Classical Heisenberg spins on the triangular bilayer, with J₁, J₁′, J₂, J₄ and J₄′

The infinite triangular bilayer consists of the integer points (x, y, z) with z = 0 or 1, with metric R² = x² + xy + y² + z². Each site has a classical unit vector S in three dimensions, and H = Σ J Sᵢ·Sⱼ, counting each pair once, with couplings labelled by symmetry class.

class | R² | example | pairs per site
1 | 1 | (0,0,0) to (1,0,0), Δz = 0 | 3
1′ | 1 | (0,0,0) to (0,0,1), Δz = ±1 | 1/2
2 | 2 | (0,0,0) to (1,0,1) | 3
4 | 4 | (0,0,0) to (2,0,0), Δz = 0 | 3
4′ | 4 | (0,0,0) to (1,1,1), Δz = ±1 | 3

Bound the ground-state energy per site, E₀, for (J₁, J₁′, J₂, J₄, J₄′) = (6, 1, 3, −1, 1), (−10, 9, 4, 3, −6), (−5, 3, 2, 1, −1) and (10, −2, −3, 5, 4).

Decimal bounds are rounded outwards (lower ones down, upper ones up). Gaps come from the printed bounds.

The Luttinger–Tisza method relaxes |S| = 1 on every site to ⟨|S|²⟩ = 1 on average. The energy is then a quadratic form in Fourier modes, so E₀ ≥ min λ(k), where λ is the lowest eigenvalue of Λ = ½ Σ J e^(ik·r), summed over the separations r from one sublattice to another. Here k·r = ux + vy, and the sublattices are those of (0,0,0) and (0,0,1). The nonzero upper entries are
Λ₁₁ = Λ₂₂ = J₁(cos u + cos(u−v) + cos v) + J₄(cos 2u + cos(2u−2v) + cos 2v)
Λ₁₂ = (1/2)J₁′ + J₂(cos u + cos(u−v) + cos v) + J₄′(cos(2u−v) + cos(u+v) + cos(u−2v))

Symmetric points of the zone, with some exact eigenvalues, are:
k₁ = (0°, 0°): (6J₁ − J₁′ − 6J₂ + 6J₄ − 6J₄′)/2, (6J₁ + J₁′ + 6J₂ + 6J₄ + 6J₄′)/2
k₂ = (180°, 0°): (J₁′ + 6J₄ − 2J₁ − 2J₂ − 2J₄′)/2, (2J₂ + 6J₄ + 2J₄′ − 2J₁ − J₁′)/2
k₃ = (−120°, 120°): (3J₂ − 3J₁ − J₁′ − 3J₄ − 6J₄′)/2, (J₁′ + 6J₄′ − 3J₁ − 3J₂ − 3J₄)/2

For (6, 1, 3, −1, 1), in terms of each class's mean C = ⟨Sᵢ·Sⱼ⟩, the energy per site is E = 18C₁ + (1/2)C₁′ + 9C₂ − 3C₄ + 3C₄′ ≥ −67/2. A squared sum of the spins a, b, c, … of a cluster is never negative, and averaging it over the cluster's symmetry images constrains these means. Brackets give the classes of its pairs. Elaborate squares can do better than simple ones, but are listed only where they match the best bound from λ.
On the tetrahedron a (−1,0,0), b (1,0,0), c (0,−1,1), d (0,1,1) [ac, bd in class 2; ab, cd in 4; ad, bc in 4′], ⟨|a − b − c + d|²⟩ = 4 − 4C₂ − 4C₄ + 4C₄′, so L₁ = 1 − C₂ − C₄ + C₄′ ≥ 0.
On the square a (0,0,0), b (1,0,0), c (0,0,1), d (1,0,1) [ab, cd in 1; ac, bd in 1′; ad, bc in 2], ⟨|a + b − c − d|²⟩ = 4 + 4C₁ − 4C₁′ − 4C₂, so L₂ = 1 + C₁ − C₁′ − C₂ ≥ 0.
On a (1,−1,0), b (0,0,0), c (1,0,0), d (2,0,0), e (0,1,0), f (0,0,1), g (1,0,1), k (0,1,1), l (1,1,1) [ab, ac, bc, be, cd, ce, fg, fk, gk, gl, kl in 1; bf, cg, ek in 1′; af, ag, bg, bk, cf, ck, cl, dg, dl, ef, eg, el in 2; ad, ae, de, fl in a further class 3, with R² = 3; bd in 4; ak, bl, dk in 4′; al, df in a further class 5, with R² = 5], ⟨|a + 2b + c − d + e + f + g + k + l|²⟩ = 12 + 24C₁ + 8C₁′ + 20C₂ − 4C₄ + 4C₄′, so L₃ = 3 + 6C₁ + 2C₁′ + 5C₂ − C₄ + C₄′ ≥ 0. So E + 25/2 = (1/2)L₁ + 3L₂ + (5/2)L₃ + (3/2)(1 − C₁′) ≥ 0.
In floating point, λ = 5/2, −25/2, −17/2 at the symmetric points. The least found is −25/2, at k₂.
Collinear spins at azimuth k·r + φ on the site at r (one φ for each sublattice), with k = (180°, 0°), φ = (0°, 0°), all at polar angle 90° (as whenever none is given), have C = (−1/3, 1, −1/3, 1, −1/3) and E = −25/2. So E₀ = −25/2. Relative to the size of the upper bound, the gaps were 168% (bonds) and 0 (squares). The lower bound used only ⟨|S|²⟩ = 1, so it holds for every mode. The uniform mode has eigenvalue 55/2, so at magnetization M, E ≥ −25/2 + 40M², and a field h ≥ 80, which adds −hM, saturates the spins.

For (−10, 9, 4, 3, −6), E = −30C₁ + (9/2)C₁′ + 12C₂ + 9C₄ − 18C₄′ ≥ −147/2.
On the sites of L₂, ⟨|a − b + c − d|²⟩ = 4 − 4C₁ + 4C₁′ − 4C₂, so L₄ = 1 − C₁ + C₁′ − C₂ ≥ 0.
On a (0,0,0), b (2,0,0), c (0,1,1), d (1,1,1) [cd in 1; ac, bd in 2; ab in 4; ad, bc in 4′], ⟨|b + d − a − c|²⟩ = 4 − 2C₁ + 4C₂ − 2C₄ − 4C₄′, so L₅ = 2 − C₁ + 2C₂ − C₄ − 2C₄′ ≥ 0.
On a (−1,0,0), b (0,0,0), c (1,0,0), d (0,−1,1), e (0,1,1) [ab, bc in 1; ad, bd, be, ce in 2; ac, de in 4; ae, cd in 4′], ⟨|2b + d + e − a − c|²⟩ = 8 − 8C₁ + 4C₂ + 4C₄ − 4C₄′, so L₆ = 2 − 2C₁ + C₂ + C₄ − C₄′ ≥ 0.
On the sites of L₁, ⟨|a + b − c − d|²⟩ = 4 − 4C₂ + 4C₄ − 4C₄′, so L₇ = 1 − C₂ + C₄ − C₄′ ≥ 0. So E + 135/4 = (9/2)L₄ + 3L₅ + (45/4)L₆ + (3/4)L₇ ≥ 0.
Here λ = −45/2, 25/2, −9 at the symmetric points. The least found is −181/6, at k = (80.7°, 31.6°). A grid of N steps along each reciprocal period misses at most B(2π/N)²/8, where B sums bounds on Λ's second derivatives in those phases. With B = 176, the grids N = 8, 64, 8192 (refined only where needed, in interval arithmetic) have the least λ = −29.7843, −30.1667, −181/6, and so prove E₀ ≥ −43.4, −30.38, −30.1667, in 2 s.
Coplanar spins with k = (0°, 70.5°), φ = (0°, 180°) have C = (0.555871, −1, −0.555871, −0.184764, 0.036511) and E ≤ −30.1666. So −30.1667 ≤ E₀ ≤ −30.1666. The gaps were 144% (bonds), 12% (squares) and 0.00033% (Luttinger–Tisza, all from the grid and rounding).

For (−5, 3, 2, 1, −1), E = −15C₁ + (3/2)C₁′ + 6C₂ + 3C₄ − 3C₄′ ≥ −57/2.
On (0,0,0), (1,0,0), (2,0,0) [ab, bc in 1; ac in 4], ⟨|2b − a − c|²⟩ = 6 − 8C₁ + 2C₄, so L₈ = 3 − 4C₁ + C₄ ≥ 0.
On (0,0,0), (2,0,0), (1,0,1) [ac, bc in 2; ab in 4], ⟨|a + b + 2c|²⟩ = 6 + 8C₂ + 2C₄, so L₉ = 3 + 4C₂ + C₄ ≥ 0.
On the parallelogram a (0,0,0), b (0,1,0), c (1,0,1), d (1,1,1) [ab, cd in 1; ac, bc, bd in 2; ad in 4′], ⟨|b + d − a − c|²⟩ = 4 − 4C₁ + 2C₂ − 2C₄′, so L₁₀ = 2 − 2C₁ + C₂ − C₄′ ≥ 0. So E + 33/2 = (9/4)L₈ + (3/4)L₉ + 3L₁₀ + (3/2)(1 + C₁′) ≥ 0.
Here λ = −33/2, 15/2, 3/2 at the symmetric points. The least found is −33/2, at k₁.
Collinear spins with k = (0°, 0°), φ = (0°, 180°) have C = (1, −1, −1, 1, −1) and E = −33/2. So E₀ = −33/2. The gaps were 73% (bonds) and 0 (squares).

For (10, −2, −3, 5, 4), E = 30C₁ − C₁′ − 9C₂ + 15C₄ + 12C₄′ ≥ −67.
On (0,0,0), (1,0,0), (0,1,0) [all pairs in class 1], ⟨|a + b + c|²⟩ = 3 + 6C₁, so L₁₁ = 1 + 2C₁ ≥ 0.
On (0,0,0), (2,0,0), (0,2,0) [all pairs in class 4], ⟨|a + b + c|²⟩ = 3 + 6C₄, so L₁₂ = 1 + 2C₄ ≥ 0.
On the sites of L₉, L₁₃ = ⟨|a + b − c|²⟩ = 3 − 4C₂ + 2C₄ ≥ 0.
On the tetrahedron a (2,−1,0), b (0,0,0), c (1,1,0), d (0,0,1) [bd in 1′; ab, ac, bc in 3; ad, cd in 4′], ⟨|2a − b + 2c + 3d|²⟩ = 18 − 6C₁′ + 24C₄′, so L₁₄ = 3 − C₁′ + 4C₄′ ≥ 0. So E + 38 = 15L₁₁ + (21/4)L₁₂ + (9/4)L₁₃ + L₁₄ + 8(1 + C₄′) ≥ 0.
Here λ = 43, 3, −38 at the symmetric points. The least found is −38, at k₃.
Coplanar spins with k = (120°, −120°), φ = (0°, 180°) have C = (−1/2, −1, 1/2, −1/2, −1) and E = −38. So E₀ = −38. The gaps were 76% (bonds) and 0 (squares).